A ±J spin glass on the square lattice, repeating every 25 sites

The infinite square lattice consists of the integer points (x, y), with metric R² = x² + y². Spins σ = ±1 have H = −Σ J σσ′, with bonds on the pairs at R² = 1. The couplings have periods (5,0) and (0,5). Counting x from 0 along each row, the rows y = 0 to 4 of a cell are abcde, fghij, klmno, pqrst, uvwxy. Two letters name a bond, which may cross into the next cell. Unless listed, J = 1.

Sample 1: J = −1 on bc, bg, gh, hm, pt, pu, qv, st, vw.
Sample 2: J = −1 on ab, ae, bc, bg, bv, cw, ej, fj, fk, hm, ij, in, kp, lq, mn, mr, pq, qr, qv, st, ty, xy.
Sample 3: J = −1 on ab, ae, af, bc, bv, de, fg, fk, gh, gl, ij, ko, kp, lm, mr, no, ns, pt, st, sx, uy.
Sample 4: J = −1 on bv, di, dx, ej, fk, hi, jo, ko, mr, pt, qr, st, uv, xy.

Bound each sample's ground-state energy per cell, E₀, over all configurations of the infinite lattice.

Per cell, E = −S + 2W, where S is the sum of the strengths |J|, and W is that sum over the broken (positive) terms. A loop with a negative product of J is frustrated: it must break a bond. If such loops are weighted so that those through each term add to at most its strength, their total weight is at most W. Those tried here repeat no letter, and loops must close in the infinite lattice.

Sample 1 has S = 50. Its shortest candidates have 4 terms (abgf, bchg, hinm, kotp, nots, styx), and the best weights give W ≥ 4. Breaking bg, hi, ot, sx in every cell would pay for these, but gives cdinmh no break. Allowing up to 6, 8 terms (24, 98 candidates) gives 13/3, 5.
The certificate puts weight 1 on abgf, kotp, styx, cdejonmh, ghinsrml. So E₀ ≥ −50 + 2·5 = −40.
Setting σ = +1 only on c, d, e, h, i, j, n, o, s, u, v, and reversing all spins with each step of (5,0) or (0,5), breaks bg, mn, ot, rs, sx, so W = 5 and E₀ = −40. The shortest loops proved 80% of W. A ground state can break terms with spare strength only at zero density, and here these are ae, au, bc, bv, cw, di, dx, ey, fj, fk, ij, kl, lq, pq, pu, qr, qv, rw, uv, uy, vw, wx.

Sample 2 has S = 50. Its shortest candidates have 4 terms (aejf, aeyu, bcwv, cdxw, deyx, fglk, ghml, hinm, klqp, kotp, lmrq, nots, ptyu, styx), and the best weights give W ≥ 8.
The certificate puts weight 1 on aejf, bcwv, deyx, fglk, hinm, lmrq, nots, ptyu. So E₀ ≥ −50 + 2·8 = −34.
Setting σ = +1 only on b, j, k, n, o, q, r, s, t, w, x breaks ae, dx, hm, kl, pt, qr, st, vw, so W = 8 and E₀ = −34. Strength is spare on ab, au, bg, cd, ch, di, gh, ij, jo, ko, kp, pq, qv, rs, rw, sx, uv, wx.

Sample 3 has S = 50. Its shortest candidates have 4 terms (abgf, deyx, fglk, ghml, klqp, kotp, nots, rsxw), and the best weights give W ≥ 6.
The certificate puts weight 1 on abgf, deyx, ghml, klqp, nots, rsxw. So E₀ ≥ −50 + 2·6 = −38.
Setting σ = +1 only on a, c, d, h, i, k, l, m, n, t, y, and reversing all spins with each step of (0,5), breaks fg, lm, lq, ot, sx, xy, so W = 6 and E₀ = −38.

Sample 4 has S = 50. Its shortest candidates have 4 terms (aejf, bcwv, cdxw, fglk, fjok, hinm, ijon, mnsr, nots, pqvu, ptyu, qrwv), and the best weights give W ≥ 7.
The certificate puts weight 1 on aejf, cdxw, fglk, ijon, mnsr, ptyu, qrwv. So E₀ ≥ −50 + 2·7 = −36.
Setting σ = +1 only on i, j, n, r, s, v, w, x, and reversing all spins with each step of (5,0), breaks ae, cw, fk, mn, no, qv, uy, so W = 7 and E₀ = −36. Strength is spare on ab, au, bc, bg, bv, ch, de, di, ey, gh, hi, hm, ko, kp, lm, lq, ot, pq, st, sx, uv, xy.

All this took 1 s.